Consistent marginals for the compass ladder in a field

Each cell n ∈ ℤ has two spins ½, with Pauli matrices (Xₙ, Yₙ, Zₙ) and (X′ₙ, Y′ₙ, Z′ₙ), and

H = Σₙ [−XₙXₙ₊₁ − X′ₙX′ₙ₊₁ − 0.5 ZₙZ′ₙ − 1.5 (Zₙ + Z′ₙ)].

Bound the ground-state energy per cell, e, by requiring a cluster's density matrix to look translation invariant.

Gaps and percentages come from the printed, rounded numbers, unless stated otherwise.

On the consecutive sites 1, 1′, 2, 2′, 3 (written 1…3), sharing each term equally among its copies gives

K = −(1/2) (X₁X₂ + X₂X₃ + Z₁ + Z₂ + Z₃) − X′₁X′₂ − (1/4) (Z₁Z′₁ + Z₂Z′₂) − (3/4) (Z′₁ + Z′₂),

whose translates add up to H. The sectors of K begin at −3.92602 for even parity of the number of steps down from all spins up and −3.255 for odd. So e ≥ −3.9261 (bounds are verified and rounded outwards). Averaged over translations, the true state has the same reduced density matrix (marginal) on sites 1, 1′, 2 and on 2, 2′, 3, and minimizing ⟨K⟩ under that condition raises the bound to −3.8969. To see what matters, each row below requires one more operator to have the same mean on all its copies in the cluster. Each was picked for its gain and simplicity, from up to 13 tried at that step.

operator | copies' means in the previous optimal density matrix | e ≥ | part of the full gain so far
Zₙ | 0.932, 0.865, 0.913 | −3.8970 | 99.7%

The multipliers of these conditions add terms that cancel between translates. Rounded, they give the certificate

K′ = −0.5 X₁X₂ − 0.5 X₂X₃ − X′₁X′₂ − 0.25 Z₁Z′₁ − 0.25 Z₂Z′₂ − 1.25 Z₂ − 0.25 Z₃ − 0.75 Z′₁ − 0.75 Z′₂.

The sectors of K′ begin at −3.8972 for even parity and −3.587 for odd. So e ≥ −3.8972. The last row's −3.8970 uses the multipliers before rounding, and the full −3.8969 uses all the conditions, in separate certificates.

On sites 1…3′, equal shares give −3.8793, and equal marginals on 1…2′ and on 2…3′ give −3.8147.

operator | copies' means in the previous optimal density matrix | e ≥ | part of the full gain so far | lost if only this row is dropped (from unrounded values)
ZₙZ′ₙ | 0.85, 0.75, 0.85 | −3.82261 | 88% | 2%
Zₙ | 0.904, 0.891, 0.904 | −3.8218 | 89% | 11%
Z′ₙ | 0.914, 0.893, 0.914 | −3.81471 | 99.98% | 11%

Rounded, the multipliers of these conditions give

K″ = −0.5 X₁X₂ − 0.5 X₂X₃ − 0.5 X′₁X′₂ − 0.5 X′₂X′₃ − 0.5 Z₂Z′₂ − 0.25 Z₁ − Z₂ − 0.25 Z₃ − 0.25 Z′₁ − Z′₂ − 0.25 Z′₃.

The sectors of K″ begin at −3.816102 for even parity and −3.476 for odd. So e ≥ −3.81611. The last row's −3.81471 uses the multipliers before rounding, and the full −3.8147 uses all the conditions, in separate certificates.

Matrix-product states of bond dimension χ give e ≤ −3.627 (χ = 2) and −3.756 (χ = 4 to 32). The best product state found has −3.500, so the correlation energy is about 0.256. The table's three lower bounds impose no condition, equal means for the terms of H, and equal marginals. The gap from the third to −3.756 is given relative to the correlation energy.

best cluster tried of each length | states | no condition | terms of H | marginals | gap | time
1…3 | 32 | −3.9261 | −3.8969 | −3.8969 | 55% | 0.04 s
1…3′ | 64 | −3.8793 | −3.81471 | −3.8147 | 23% | 0.06 s
1…4 | 128 | −3.857 | −3.796 | −3.795 | 15% | 0.1 s
1…4′ | 256 | −3.842 | −3.776 | −3.776 | 7.8% | 1 s

Hence −3.776 ≤ e ≤ −3.756. The lower bound comes from the marginals on sites 1…4′, by a separate certificate that is not printed. On sites 1…4′, operators outside H add nothing to the digits of −3.776.

uncertified mean | optimum on 5 spins | on 8 | trial state
XₙXₙ₊₁ | 0.346 | 0.300 | 0.265
X′ₙX′ₙ₊₁ | 0.457 | 0.300 | 0.265
ZₙZ′ₙ | 0.808 | 0.845 | 0.869
Zₙ | 0.904 | 0.918 | 0.931
Z′ₙ | 0.889 | 0.918 | 0.931

The optimum has entropy under 0.01 bits on sites 1…3 but 0.59 on 1, 1′, 2, a drop that no translation-invariant state can have. On 1…4′ the drop is 0.50 bits.

With coefficient g on O = Zₙ + Z′ₙ, equal marginals within sites 1…4 and freshly optimized trial states with χ ≤ 16 give:

g | e ≥ | e ≤ | product state | gap | ⟨O⟩ at the optimum | in the trial state
−0.375 | −2.139 | −2.124 | −2.094 | 50% | 0.656 | 0.507
−0.75 | −2.541 | −2.450 | −2.375 | 121% | 1.401 | 1.453
−1.5 | −3.795 | −3.756 | −3.500 | 15% | 1.823 | 1.862
−2.25 | −5.204 | −5.184 | −5.000 | 11% | 1.916 | 1.931
−3 | −6.656 | −6.643 | −6.500 | 9.1% | 1.951 | 1.958